Temple's bound or Lehmann's? Three empty orbitals and two lone pairs of BeO at 2.60 Å

BeO, with its nuclei 2.60 Å apart along z. We keep 4 electrons in 5 localized RHF/cc-pVTZ orbitals, and freeze the other 8. Filled in the mean field: 1 = px(O), 2 = s(Be). Empty: 3 = px(Be), 4 = py(Be), 5 = pz(O).
H = Σ h_pq E_pq + ½ Σ (pq|rs) (E_pq E_rs − δ_qr E_ps), where E_pq = a†_p↑ a_q↑ + a†_p↓ a_q↓. It is defined by these rounded integrals, in millihartree, with h_pq = h_qp and (pq|rs) = (qp|rs) = (rs|pq). Any others are small, and are set to zero.
h11 = −1789, h22 = −1144, h33 = −896, h44 = −895, h55 = −1736, h13 = 35, h25 = 228
(11|11) = 784, (11|22) = 237, (11|33) = 190, (11|44) = 188, (11|55) = 686, (22|22) = 338, (22|33) = 334, (22|44) = 334, (22|55) = 258, (33|33) = 364, (33|44) = 326, (33|55) = 206, (44|44) = 364, (44|55) = 206, (55|55) = 738
(12|12) = 4, (13|13) = 3, (15|15) = 38, (23|23) = 67, (24|24) = 67, (25|25) = 51, (34|34) = 19, (35|35) = 7, (45|45) = 7
(11|13) = −37, (11|25) = −132, (22|13) = 3, (22|25) = 25, (33|13) = 7, (33|25) = 42, (44|13) = 5, (44|25) = 42, (55|13) = −30, (55|25) = −140
(12|15) = −10, (12|23) = 4, (12|35) = 2, (13|25) = 9, (14|34) = 1, (15|23) = −1, (15|35) = −3, (23|35) = 22, (24|45) = 22

The aim is a narrow proved window on the lowest singlet level of one symmetry. The exact low levels and their states were computed first, by diagonalization. No proof relies on them, but they were used to pose the problem, and help to choose the symmetry, where to start, which bounds to try or keep and when to stop. A ket such as |udu0d⟩ is the normalized, spin-adapted configuration with those occupations n1, n2, …, where u and d are single electrons that raise and lower the running spin by ½ (Condon–Shortley phases, creators in orbital order). Numbers are shown rounded, so 0.00 need not be exactly zero, and bounds are rounded outwards. Any number whose inputs aren't all shown comes from unrounded values, and a list of the lowest or largest may stop within a tie.

Setting up
Every term of H conserves the parity of n4 and of n2 + n5. E₁ ≤ E₂ ≤ … are the levels of H on the 18 singlet configurations of 4 electrons with n4 even and n2 + n5 even.
Measure energies from ⟨22000|H|22000⟩ = 2h11 + 2h22 + (11|11) + (22|22) + 4(11|22) − 2(12|12) = −2·1789 − 2·1144 + 784 + 338 + 4·237 − 2·4 = −3804. The mean field of |22000⟩, F_pq = h_pq + Σ_r n_r [(pq|rr) − ½(pr|rq)], has F11 = −535, F22 = −336, F33 = 82, F44 = 82 and F55 = 63, with the rest at most 1 in size.
The lowest diagonal energies:
  |22000⟩ at 0
  ⟨02002|H|02002⟩ = 2F55 − 2F11 + (11|11) + (55|55) − 4(11|55) + 2(15|15) = 2·63 + 2·535 + 784 + 738 − 4·686 + 2·38 = 50 (px(O)² → pz(O)²)
  |udu0d⟩ at 81.5, |uud0d⟩ at 218.5, |2u00d⟩ at 243

A trial state for E₁
Let ψ be the normalized lowest state in a trial space of selected configurations, with the mean μ (an upper bound), the residual r = (H − μ)ψ and the variance σ² = |r|². Select |22000⟩. Then μ = 0.0 and σ² = 13400. Adding a configuration f, with residual r and Δ = H_ff − μ, should lower μ by the second-order gain √(Δ²/4 + r²) − Δ/2 ≈ r²/Δ. Each addition cancels its share of σ², but brings new residuals.
Candidates to add:
  |20200⟩ (s(Be)² → px(Be)²): r = 67, Δ = 336, gain 13, share 33.5%
  |20020⟩ (s(Be)² → py(Be)²): r = 67, Δ = 336, gain 13, share 33.5%
  |20002⟩ (s(Be)² → pz(O)²): r = 51, Δ = 944, gain 2.7, share 19%
  |02002⟩: r = 38, Δ = 50, gain 20, share 11%
Add |20200⟩, |20020⟩ and |02002⟩, the best three of these for μ. Then μ = −39.0 and σ² = 4760. Choosing by share gives μ = −26.0, σ² = 1780. If the first level is E and the second is at least β > μ, then ⟨(H − E)(H − β)⟩ ≥ 0 gives Temple's bound E ≥ μ − σ²/(β − μ), whose last term is the loss.

How many states to follow
The eigenvalues θ₁ ≤ θ₂ ≤ … of H in a trial space of selected configurations (Ritz values) bound the levels from above. Their unit vectors φ_k, with the largest coefficient positive, have residuals r_k = (H − θ_k)φ_k outside that space. Select |22000⟩, |02002⟩, |udu0d⟩, |20200⟩, |20020⟩, |00202⟩, |00022⟩ and |20002⟩. Their matrix's lower triangle:
  |22000⟩: 0
  |02002⟩: 38, 50
  |udu0d⟩: −8, 5, 81.5
  |20200⟩: 67, 0, 5, 336
  |20020⟩: 67, 0, 0, 19, 336
  |00202⟩: 0, 67, −8, 38, 0, 452
  |00022⟩: 0, 67, 0, 0, 38, 19, 454
  |20002⟩: 51, 4, −5, 7, 7, 3, 0, 944
The lowest Ritz values are −45.9, 48.7, 82.1 and 305.9, and |r₁|² = 2210. As no β can pass θ₂, Temple's bound for φ₁ must lose at least 2210/95 = 23. Lehmann's bound is Temple's for m states at once. If level m + 1 is at least β > θ_m, then levels 1 to m are at least the eigenvalues, in order, of the matrix L_kl = θ_k δ_kl − r_k·r_l/√((β − θ_k)(β − θ_l)).
Up to E₅, the exact levels have gaps of over 25 above E₂, E₃ and E₄. A proof was sought for those above E₂ and E₄. To show Lehmann's bound, the gap above E₂ was picked, by comparing the results for two or more states, leaving out any that needed a longer proof. So follow two states.

A lower bound on E₃
The bootstrap with a penalty was tried first, without success. Gershgorin's theorem, with positive weights w, comes from a square (w_g c_f ± w_f c_g)² in the amplitudes of each two coupled configurations. Outside a chosen model space, it puts H above the diagonal matrix G_f = H_ff − R_f/w_f, with R_f = Σ |H_fg| w_g over the others outside. If the model space has m configurations, then by min-max level m + 1 is at least the lowest row G_f.
Take |22000⟩ and |udu0d⟩ as the model space. Equal weights give:
  |02002⟩: 50 − (67 to |00202⟩ + 67 to |00022⟩ + 31 to |0u20d⟩ + 75 to 8 others) = −190
  |uud0d⟩: 218.5 − (172.7 to |u2d00⟩ + 31.8 to |2u00d⟩ + 26.9 to |u0d20⟩ + 76.5 to 8 others) = −89
  |2u00d⟩: 243 − (235 to |20002⟩ + 32 to |uud0d⟩ + 31 to |20200⟩ + 83 to 5 others) = −138
The other 13 rows are at least 6. So E₃ ≥ −190. No weights can lift every row above a configuration's second-order energy, the lowest root of t = H_ff − Σ H_fg²/(H_gg − t), since each neighbour g needs w_g ≥ |H_fg| w_f/(H_gg − t). The lowest root, for |02002⟩, is t = 50 − 67²/(452 − t) − 67²/(454 − t) − 31²/(811 − t) − … = 25. The true limit for weights is 4 (computed), the lowest level outside the model space if every coupling is made negative. To reach a target t, start at w = 1 and keep raising each weight to the first whole number above R_f/(H_ff − t).
Take the target t = 0, which bisection finds to be the highest multiple of 5 that weights of up to 99 reach. Three rows fall short, needing 240/50 = 4.8 for |02002⟩, 308/218.5 = 1.4 for |uud0d⟩ and 381/243 = 1.6 for |2u00d⟩. The weights settle at 70 for |02002⟩; 19 for |00202⟩; 17 for |00022⟩; 15 for |uud0d⟩; 14 for |2u00d⟩; 12 for |0u20d⟩; 2 to 10 for 9 more; 1 elsewhere. For example:
  |02002⟩: 50 − (67·19 to |00202⟩ + 67·17 to |00022⟩ + 1079 to 9 others)/70 = 0.1
  |00202⟩: 452 − (67·70 to |02002⟩ + 212·12 to |0u20d⟩ + 1220 to 7 others)/19 = 7
So E₃ ≥ 0.

Trial states for E₁
Select |22000⟩, |02002⟩, |udu0d⟩, |20200⟩, |20020⟩, |00202⟩, |00022⟩ and |20002⟩, and follow two states. Then θ = (−45.9, 48.7) and |r|² = (2210, 5910). Here φ₁ = 0.86|22000⟩ − 0.44|02002⟩ − 0.15|20200⟩ − 0.15|20020⟩ + …; φ₂ = 0.87|02002⟩ + 0.44|22000⟩ − 0.13|00202⟩ − 0.13|00022⟩ + …. With β = 0, which isn't above θ₂, there's no bound yet.
Large residuals:
  |2u00d⟩: H_ff = 243, r₁ = −5.1, r₂ = 0.87·14 + 0.028·235 − 0.080·31 − 0.078·31 + … = 12
  |uud0d⟩: H_ff = 218.5, r₁ = −0.86·17 − 0.080·44 − 0.070·17 + 0.44·1.7 + … = −18, r₂ = −4.1
  |0u20d⟩: H_ff = 811, r₁ = 29, r₂ = −0.13·212 − 0.87·31 + 0.078·14 + 0.049·18 = −53
  |0u02d⟩: H_ff = 813, r₁ = 30, r₂ = −0.13·212 − 0.87·31 + 0.080·14 + 0.049·0.71 = −53
Add |0u20d⟩ and |0u02d⟩, the best two of these for θ₂. Then θ = (−48.27, 40.7) and |r|² = (932, 2300).
Large residuals:
  |2u00d⟩: H_ff = 243, r₁ = −6.0, r₂ = 13
  |uud0d⟩: H_ff = 218.5, r₁ = −17, r₂ = −7.5
  |02200⟩: H_ff = 1628, r₁ = −15, r₂ = 32
  |02020⟩: H_ff = 1630, r₁ = −17, r₂ = 30
Add |2u00d⟩ and |uud0d⟩, the best two of these for θ₂. Then θ = (−49.48, 37.6) and |r|² = (1050, 5180). Choosing by |r₁| gives θ = (−49.6, 39.6), |r|² = (808, 1790). Choosing by |r₂| gives θ = (−48.6, 39.3), |r|² = (403, 384).
Large residuals:
  |u2d00⟩: H_ff = 433, r₁ = −22, r₂ = −54
  |u0d02⟩: H_ff = 317, r₁ = 0.47, r₂ = 18
  |02200⟩: H_ff = 1628, r₁ = −15, r₂ = 31
  |02020⟩: H_ff = 1630, r₁ = −17, r₂ = 30
Add |u2d00⟩, |u0d02⟩ and |02200⟩, the best three of these for the window on E₁. Then θ = (−54.63, −31.29) and |r|² = (174, 181). With β = 0, L11 = −54.63 − 173.6/54.6 = −57.81, L22 = −31.287 − 181/31.3 = −37.1 and L12 = 169/√(54.6·31.3) = 4.09. Its eigenvalues give E₁ ≥ −58.59 and E₂ ≥ −36.4. Choosing by |r₁| gives θ = (−53.8, −25.8), |r|² = (291, 1960), E₁ ≥ −109.9.

Result
Here φ₁ = 0.74|22000⟩ + 0.39|udu0d⟩ − 0.37|02002⟩ + 0.24|uud0d⟩ + …; φ₂ = 0.65|udu0d⟩ − 0.37|22000⟩ + 0.36|u2d00⟩ + 0.35|uud0d⟩ + ….
So E₁ lies in [−58.59, −54.63], a window of 3.96. Also E₂ lies in [−36.4, −31.28]. Diagonalization gives E₁ = −54.75, E₂ = −31.4 and E₃ = 39 (computed). Even with the exact E₂ as β, Temple's bound for φ₁ would lose 174/23.2 = 7.5.